The ground-state spin of spins 1/2 and 2 on a rectified triangular prism

Sites 1, 2, 3, 5, 6, 7 have spin s = 1/2; sites 4, 8, 9 have spin s = 2. H = Σ J Sᵢ·Sⱼ over 18 bonds:
J = 4 on 1–2, 1–3, 1–5, 1–6, 2–3, 2–6, 2–7, 5–6, 6–7
J = 1 on 3–4, 3–8, 4–5, 5–9, 7–8, 7–9
J = −1 on 4–8, 4–9, 8–9
Without diagonalizing, which total spin from 0 to 9 has the least energy E(S)? M is the total Sᶻ.

Bounds are rounded outwards (lower ones down, upper ones up). Differences and the percentage come from the printed bounds.

Lieb–Mattis fails on the loop 1–2–3–1, with its 3 antiferromagnetic bonds. A best collinear state turns 3, 5, 7 down and frustrates 1–2, 1–6, 2–6, for an energy −27 + 2×3 = −21 and |M| = 6. Others tie with it at |M| = 5.

S(A) sums the spins on the sites A, and a ⊗ b → c gives the sizes of two spins and of their sum. In a coupled state Sᵢ acts as gᵢS(A) (projection theorem), with g = 1 at first. Joining A to B adds the energy K times the product S(A)·S(B), where K = Σ J gᵢgⱼ over the bonds between them:
  Align S(3,7) to 1: g = 1/2.
  Align S(4,8,9) to 6: g = 1/3, inner bonds −3×1×4 = −12.
  S₁ with S₆, 1/2 ⊗ 1/2 → 0: product (0 − 0.75 − 0.75)/2 = −0.75, K = 4, energy −3.
  S₂ with S(3,7), 1/2 ⊗ 1 → 1/2: product (0.75 − 0.75 − 2)/2 = −1, K = 2×4×(1/2) = 4, energy −4; g scales by (0.75 − 1)/0.75 = −1/3 and 4/3.
  S(4,8,9) with S₅, 6 ⊗ 1/2 → 11/2: product (35.75 − 42 − 0.75)/2 = −3.5, K = 2×1×(1/3) = 2/3, energy −7/3; g scales by (42 − 3.5)/35.75 = 14/13 and −1/13.
  S(2,3,7) with S(4,5,8,9), 1/2 ⊗ 11/2 → 5: product (30 − 0.75 − 35.75)/2 = −3.25, K = 4×1×(14/39)×(2/3) = 112/117, energy −28/9.
So min E ≤ −12 − 3 − 4 − 7/3 − 28/9 = −220/9, with S = 5 carried by S(2,3,4,5,7,8,9). A matrix-product state certifies E(5) ≤ −25.54. Any sector with a lower bound above that is out.

Split H − 9M into solvable pieces, whose minima add up to a lower bound. M′ is a piece's own M:
  −S₄·S₈ is least at 2 ⊗ 2 → 4: −4; likewise S₄·S₉ and S₈·S₉
  S₃·S(4,8) − 4.5M′ is least at 1/2 ⊗ 4 → 7/2: −2.5 − 4.5×(7/2) = −18.25; likewise S₅·S(4,9) and S₇·S(8,9)
  2 S(1,2,3)² − 4.5M′ is least at spin 1/2: 2×0.75 − 4.5×(1/2) = −0.75; likewise S(1,5,6)² and S(2,6,7)²
The pieces' fields total 2×4.5 = 9 on every site. Subtract the squares' s(s+1) terms, 13.5. The sum is −3×4 − 3×18.25 − 3×0.75 − 13.5 = −82.5, so at M = S, E(S) ≥ −82.5 + 9S. That reaches −25.54 at S ≈ 6.33, and excludes S ≥ 7.

A moment bound minimizes ⟨H⟩ requiring only ⟨O†O⟩ ≥ 0 for spin polynomials O of a given degree (at degree 3, scalars and vectors on connected sites), and that S² acts as S(S+1) in the moments used. Optimality adds two facts about a sector's lowest state: ⟨[H, Sᵢ·Sⱼ×Sₖ]⟩ = 0, and ⟨[O, [H, O]]⟩ ≥ 0 for O = Σ c Sᵢ·Sⱼ. Certified bounds on E(S) (costs are for S = 5), with a dash where one wasn't run:
S | multiplets | degree 1 (9 moments, <0.1 s) ≥ | degree 2 (98, <0.1 s) ≥ | + optimality (98, 0.4 s) ≥ | + degree 3 (501, 0.7 s) ≥ | trial ≤
0 | 61 | −10.938 | – | – | – | –
1 | 168 | −15.322 | – | – | – | –
2 | 230 | −20.545 | – | – | – | –
3 | 232 | −27.063 | −14.572 | – | – | –
4 | 189 | −34.622 | −20.882 | −20.823 | −20.652 | −20.643
5 | 129 | −40.597 | −25.865 | −25.788 | −25.553 | −25.540
6 | 72 | −42.245 | −25.015 | −25.000 | −24.928 | −24.927
The spins not listed are already excluded.

Degree 1 removes S = 0, 1 and 2; degree 2 removes S = 3, 4 and 6. E(5) is enclosed to 0.013 (0.051% of 25.54). So the ground state has S = 5. The lowest level of another spin lies between −24.928 + 25.54 = 0.612 and −24.927 + 25.553 = 0.626 higher. In H − hM, no higher spin crosses before h = 0.612.

Uncertified mean ⟨Sᶻᵢ⟩ at M = S = 5 in the last relaxation (trial state in brackets): 0.10 (0.10) on {1,2,6}, −0.37 (−0.37) on {3,5,7}, 1.94 (1.94) on {4,8,9}. Over all sites they add up to M, apart from rounding.